Bounds on the charge gap of oxamide in the Hubbard model

The molecule is C₂H₄N₂O₂, with the SMILES NC(=O)C(N)=O. Its six heavy atoms, numbered in that order, have one π orbital each, and the five bonds are 1–2–3, 4–5, 2–4 and 4–6. The Hamiltonian is H = −t Σ hᵢⱼ + Σ εᵢnᵢ + U Σ nᵢ↑nᵢ↓, where hᵢⱼ = Σσ (c†ᵢσ cⱼσ + h.c.) hops along a bond. Here t = 1 and U = 2, so energies are in units of t. The site energy εᵢ is −2.5 on nitrogens 1 and 5, −1 on oxygens 3 and 6, and 0 elsewhere.

E(N) is the lowest energy of this finite lattice model with N π electrons and any spin. We bound Δ = E(9) + E(7) − 2E(8), the model's ionization energy less its electron affinity.

Bounds are rounded outwards (lower ones down, upper ones up). Differences and percentages come from the printed numbers.

The Hückel levels are −3.1108, −2.8073, −1.5912, −1.3163, 0.2020 and 1.6237, so eight free electrons close a shell below a gap of 1.5183. Atom by atom, the frontier orbitals are (0.17, −0.21, −0.65, 0.21, −0.17, 0.65) at −1.3163 and (0.19, −0.52, 0.43, −0.52, 0.19, 0.43) at 0.2020.

energy | N = 7 | N = 8 | N = 9 | second difference
free electrons | −16.3349 | −17.6512 | −17.4492 | 1.5183
least interaction energy | 2 | 4 | 6 | 0
best determinant found (upper bounds) | −11.834 | −11.665 | −10.335 | 1.161
numerical eigenvector (upper bounds) | −12.040 | −11.928 | −10.457 | 1.359

The numerical eigenvectors have spins 1/2, 0 and 1/2. To prove Δ > 0, lower bounds on E(7) and E(9) must add up to more than 2×(−11.928) = −23.856. For each N we minimize ⟨H⟩ over moments for which ⟨A†B⟩ is a positive semidefinite matrix and ⟨A†(Σnᵢ − N)⟩ = 0, averaging over the symmetry (1↔5, 2↔4, 3↔6), and verify the dual solution in interval arithmetic. For N = 7 and 9 every multiplet has a member with total Sᶻ = ½, so that is fixed too. Operators that lead to an impossible sector are set to annihilate the state. Rung 0 draws A and B from 1, cᵢσ, nᵢ, nᵢ↑nᵢ↓, cᵢ↑cᵢ↓ and the spins Sᵢ, and each later rung adds a family, all together with adjoints, spin-rotated images and i ↔ j.

rung | added | most moments | seconds | E(7) ≥ | E(8) ≥ | E(9) ≥ | Δ ≥ | Δ ≤
0 | – | 117 | 0.2 | −13.391 | −13.191 | −11.394 | −0.929 | 3.885
1 | nᵢ↓cᵢ↑ on the 6 atoms | 165 | 0.2 | −12.253 | −12.004 | −10.547 | 1.056 | 1.511
2 | Sᶻᵢcⱼ↑ + S⁻ᵢcⱼ↓ on the 5 bonds | 292 | 0.6 | −12.114 | −11.952 | −10.480 | 1.262 | 1.407
3 | Sᶻᵢcₖ↑ + S⁻ᵢcₖ↓ on the 6 pairs i, k two bonds apart | 539 | 1.9 | −12.079 | −11.939 | −10.470 | 1.307 | 1.381
4 | c†ⱼ↓cᵢ↑cᵢ↓ on the 5 bonds | 748 | 3.0 | −12.067 | −11.937 | −10.465 | 1.324 | 1.377
5 | nᵢcⱼ↑ on the 5 bonds | 983 | 7.1 | −12.052 | −11.931 | −10.458 | 1.346 | 1.365
6 | c†c and cc on all 15 pairs (the D, Q and G conditions) | 1253 | 16 | −12.046 | −11.930 | −10.458 | 1.352 | 1.363

Rung 1 is the first to prove Δ > 0. By the last, eight electrons are favoured over both 7 and 9 for every chemical potential between −11.928 + 12.046 = 0.118 and −10.458 + 11.928 = 1.470. Rung 2 shows that the determinants' 1.161 is too low. The last brackets on the three energies are 0.006, 0.002 and 0.001 wide, which makes that on Δ 0.011 wide, or 0.81% of the trial states' |Δ|.

Rung 6 gives these bounds when it is told less about the sector.

rung 6 with | E(7) ≥ | E(8) ≥ | E(9) ≥ | Δ ≥ | Δ ≤
no condition on Sᶻ | −12.055 | −11.930 | −10.460 | 1.341 | 1.363
only ⟨Σnᵢ⟩ = N | −12.055 | −11.930 | −10.460 | 1.341 | 1.363

These are some of the last rung's uncertified moments, with the symmetry-averaged trial states' in brackets.

moment | N = 7 | N = 8 | N = 9
⟨n₁⟩ | 1.706 (1.708) | 1.837 (1.837) | 1.898 (1.898)
⟨n₂⟩ | 0.736 (0.735) | 0.848 (0.847) | 1.035 (1.035)
⟨n₃⟩ | 1.058 (1.058) | 1.315 (1.316) | 1.568 (1.568)
Σ⟨nᵢ↑nᵢ↓⟩ | 1.921 (1.928) | 2.655 (2.656) | 3.388 (3.388)